Quantum bond vibrations in a C₂₂H₁₆²⁺ skeleton with two five-membered rings, one six-membered ring and one eight-membered ring

In a Su–Schrieffer–Heeger model without Coulomb terms, 20 π electrons in all, each of spin ½, move on 22 carbon atoms, bonded along 1–2–3–4–5–6–7–8–9–10–11–12–13–14–10, 1–22–21–20–5, 4–9, 7–15–16–17–18–19–15. The one-electron matrix h has −t on each of the 25 bonds, and each t is the coordinate of its own untruncated oscillator, with the potential (t − 1)²/κ and the quantum ω. In units of an unstrained bond's hopping, κ = 0.6 and ω = 0.1. Enclose the ground energy E, counted from the free oscillators' zero-point energy.

Bounds are rounded outwards (lower ones down, upper ones up), and both terms of a bond's energy are rounded so as to lower it. The tables' gaps come from the printed numbers.

At t = 1, det(x + h) = (x² + x − 1)²(x¹⁸ − 2x¹⁷ − 20x¹⁶ + 40x¹⁵ + 161x¹⁴ − 324x¹³ − 670x¹² + 1374x¹¹ + 1527x¹⁰ − 3280x⁹ − 1817x⁸ + 4384x⁷ + 859x⁶ − 3028x⁵ + 145x⁴ + 856x³ − 186x² − 30x + 4). The occupied Hückel levels are −2.459, −2.162, −2.042, −1.723, −1.525, −1.344, −1.140, −0.618, −0.618, −0.539, which before rounding give −28.341. A Lewis structure that doubles 1–22, 3–4, 5–6, 7–15, 9–10, 11–12, 13–14, 16–17, 18–19, 20–21, at t = 1.6, gives E ≤ −10·2.6 = −26.

At any geometry the electrons' energy is at least −tr|X| − 2μ, with X = h − μ, and tr|X| ≤ tr(A + XA⁻¹X)/2 for every matrix A > 0. That is quadratic in the t's, so H lies above a set of softened harmonic oscillators. For μ = 0 and a diagonal A, each atom adds −A/2. A bond gains −ct², with c the mean of 1/A on its two atoms, and its ground energy is −c/(1 − κc) + (ω/2)(√(1 − κc) − 1).
A = 2.1, as in McClelland's bound, gives E ≥ −22·1.05 − 25(0.6667 + 0.0078) = −39.9625. Better, take A = 2 on the 16 atoms with two bonds and 2.4 on the six atoms with three bonds:
eleven bonds of type 2–2: c = 1/2, 1 − κc = 7/10, energy −0.7143 − 0.0082
ten bonds of type 2–3: c = 11/24, 1 − κc = 29/40, energy −0.6322 − 0.0075
four bonds of type 3–3: c = 5/12, 1 − κc = 3/4, energy −0.5556 − 0.0067
So E ≥ −(16·2 + 6·2.4)/2 − 11·0.7225 − 10·0.6397 − 4·0.5623 = −39.7937.

From above, relaxing the bonds to t = 1 + κp, with p the bond order, moves the levels to −3.24, −2.89, −2.73, −2.34, −2.07, −1.78, −1.53, −1.06, −0.92, −0.70, at an elastic cost of 5.131. From the unrounded levels, that determinant gives E ≤ −33.428, and mixing in states with one phonon and one electron–hole pair gives E ≤ −33.520 (30 ms). The unrounded levels' HOMO–LUMO gap goes from 0.053 to 0.200. The tables give upper minus lower bound relative to the upper bound's gain over Hückel, here 5.179. The choice A = |X|, with μ at the Fermi level, makes the inequality exact at one geometry. At the relaxed one its diagonal is 1.78, 1.80, 1.75, 2.04, 2.11, 1.68, 2.15, 1.62, 2.13, 1.86, 1.74, 1.68, 1.68, 1.74, 1.94, 1.67, 1.70, 1.70, 1.67, 1.73, 1.81, 1.78. The first two rows are worked above, and the last bound is a separate certificate with a full matrix A.
A | E ≥ | gap
a number | −39.9625 | 124%
by number of bonds | −39.7937 | 121%
|X| with every t ≈ 1.34 | no bound: the oscillators are unstable | undefined
|X| at the relaxed geometry | no bound: the oscillators are unstable | undefined
optimized (40 ms) | −34.107 | 11%

The optimized A leaves frequencies of 0.20 to 0.85 times ω. Against the determinant it loses 0.679, 30% of that in the potential's minimum and 70% in zero-point energy, while the phonon admixture gains 0.092. Uncertified:
bonds | Hückel p | relaxed t | mean t in the lower bound
1–2 | 0.62 | 1.38 | 1.38
1–22 | 0.59 | 1.36 | 1.35
2–3 | 0.60 | 1.35 | 1.35
3–4 | 0.58 | 1.37 | 1.36
4–5 | 0.47 | 1.26 | 1.26
4–9 | 0.43 | 1.25 | 1.27
5–6 | 0.55 | 1.36 | 1.36
5–20 | 0.53 | 1.31 | 1.31
6–7 | 0.59 | 1.36 | 1.34
7–8 | 0.55 | 1.31 | 1.33
7–15 | 0.45 | 1.28 | 1.28
8–9 | 0.53 | 1.33 | 1.36
9–10 | 0.59 | 1.36 | 1.30
10–11, 10–14 | 0.38 | 1.21 | 1.28
11–12, 13–14 | 0.84 | 1.53 | 1.44
12–13 | 0.32 | 1.14 | 1.27
15–16, 15–19 | 0.56 | 1.32 | 1.29
16–17, 18–19 | 0.70 | 1.44 | 1.42
17–18 | 0.59 | 1.32 | 1.29
20–21 | 0.62 | 1.39 | 1.38
21–22 | 0.61 | 1.36 | 1.37

one change | range of relaxed t | E ≥, relaxed A | E ≥, optimized A | E ≤ | gap
ω = 0.03 | as above | unstable | −33.758 | −33.458 | 5.9%
ω = 0.3 | as above | unstable | −34.947 | −33.662 | 24%
ω = 0.5 | as above | unstable | −35.664 | −33.773 | 35%
ω = 1 | as above | unstable | −37.217 | −33.986 | 57%
κ = 0.1 | 1.03 to 1.08 | −29.457 | −29.364 | −29.203 | 19%
κ = 0.2 | 1.06 to 1.17 | unstable | −30.330 | −30.066 | 15%
κ = 0.3 | 1.08 to 1.26 | unstable | −31.281 | −30.928 | 14%
κ = 1.2 | 1.26 to 2.08 | unstable | −39.817 | −38.782 | 9.9%
κ = 1.5 | 1.29 to 2.37 | unstable | −42.738 | −41.485 | 9.5%